A two-electron ZnO quantum dot in a magnetic field

Two electrons move in a continuous plane with ħω₀ = 10 meV of parabolic confinement and a perpendicular field of 7 T. ZnO is modelled by one band with m* = 0.3, dielectric constant 8.5 and |g*| = 2, taking 1 hartree = 27211.4 meV and μ_B = 0.057884 meV/T as exact. Is the ground state a singlet or a triplet?

Bounds on ε, on energies and on the fields at which levels change order are rounded outwards (lower ones down, upper ones up). Percentages come from the printed bounds.

In meV, ½ħω_c = 0.057884 × 7/0.3 = 1.35063, ħω = √(10² + 1.35063²) = 10.0908, and the effective hartree is 27211.4 × 0.3/8.5² = 112.989. So the relative motion is p² + r²/4 + λ/r with λ = √(112.989/10.0908) = 3.34623. If λ/r raises its lowest level of angular momentum m by ε, the energy is 10.0908(2 + m + ε) − 1.35063m, less 2 × 0.057884 × 7 = 0.81038 for the triplets of odd m. Only m ≥ 0 can win.

In the free state, Bazley gives ε ≥ min(λ/⟨r⟩, 2), and first order ε ≤ λ⟨r⟩/(2m + 1). The tangent 1/r ≥ 3/2a − r²/2a³ leaves an oscillator.
m | ⟨r⟩ | Bazley | a | tangent | first order
0 | √(π/2) | 2.000 | 2.1 | 2.3902 + 1(√0.2774 − 1), so 1.916 | 4.194
1 | (3/2)√(π/2) | 1.779 | 2.4 | 2.0914 + 2(√0.5159 − 1), so 1.527 | 2.097
2 | (15/8)√(π/2) | 1.423 | 2.7 | 1.8590 + 3(√0.6600 − 1), so 1.296 | 1.573

Now let f be that state times n powers of r. Rayleigh–Ritz gives upper bounds, and the inner projection λ/r ≥ λ|g⟩⟨g|r|g⟩⁻¹⟨g|, on the functions g = (free Hamiltonian − energy)f, gives lower ones.
m | at λ = 0 | simple bounds | n = 8
0 | 20.182 | [40.363, 62.503] | [45.48581, 45.48582]
1 | 28.111 | [46.062, 49.272] | [46.41266, 46.41267]
2 | 37.662 | [52.021, 53.535] | [52.42858, 52.42859]
The tangent at a = 3 puts m = 3 above 57.116 even with the Zeeman term, and rises by about 7.4 for each further m. So the ground state is the m = 0 singlet, with the m = 1 triplet 0.92684 to 0.92686 meV higher. Of the listed m, the simple bounds would leave m = 0 and 1 open.

The first five m have these energies at other fields, where a higher m may lie lower.
B (T) | ħω | λ | m = 0 | m = 1 | m = 2 | m = 3 | m = 4
0 | √(100 + 0²) = 10.00 | 3.361 | [45.157, 45.158] | [48.208, 48.209] | [54.695, 54.696] | [62.590, 62.591] | [71.168, 71.169]
1.75 | √(100 + 0.3377²) = 10.01 | 3.360 | [45.178, 45.179] | [47.691, 47.692] | [54.047, 54.048] | [61.407, 61.408] | [69.855, 69.856]
3.5 | √(100 + 0.6753²) = 10.02 | 3.358 | [45.240, 45.241] | [47.219, 47.220] | [53.454, 53.455] | [60.288, 60.289] | [68.617, 68.618]
10.5 | √(100 + 2.026²) = 10.20 | 3.328 | [45.890, 45.891] | [45.783, 45.784] | [51.614, 51.615] | [56.445, 56.446] | [64.400, 64.401]
14 | √(100 + 2.7013²) = 10.358 | 3.303 | [46.449, 46.450] | [45.324, 45.325] | [51.005, 51.006] | [54.890, 54.891] | [62.718, 62.719]
21 | √(100 + 4.052²) = 10.79 | 3.236 | [47.994, 47.995] | [44.885, 44.886] | [50.357, 50.358] | [52.460, 52.461] | [60.144, 60.145]

These selected pairs of levels provably change order:
m | n | between (T) | width/upper end | time
0 and 1 | 2 | 7.08 and 26.68 | 73% | 0.52 s
0 and 1 | 3 | 10.114 and 10.159 | 0.44% | 0.26 s
0 and 1 | 4 | 10.13206 and 10.13228 | 0.0022% | 0.21 s
0 and 1 | 6 | 10.13212 and 10.13213 | 9.9×10⁻⁵% | 0.16 s
1 and 3 | 8 | 60.55714 and 60.55715 | 1.7×10⁻⁵% | 0.26 s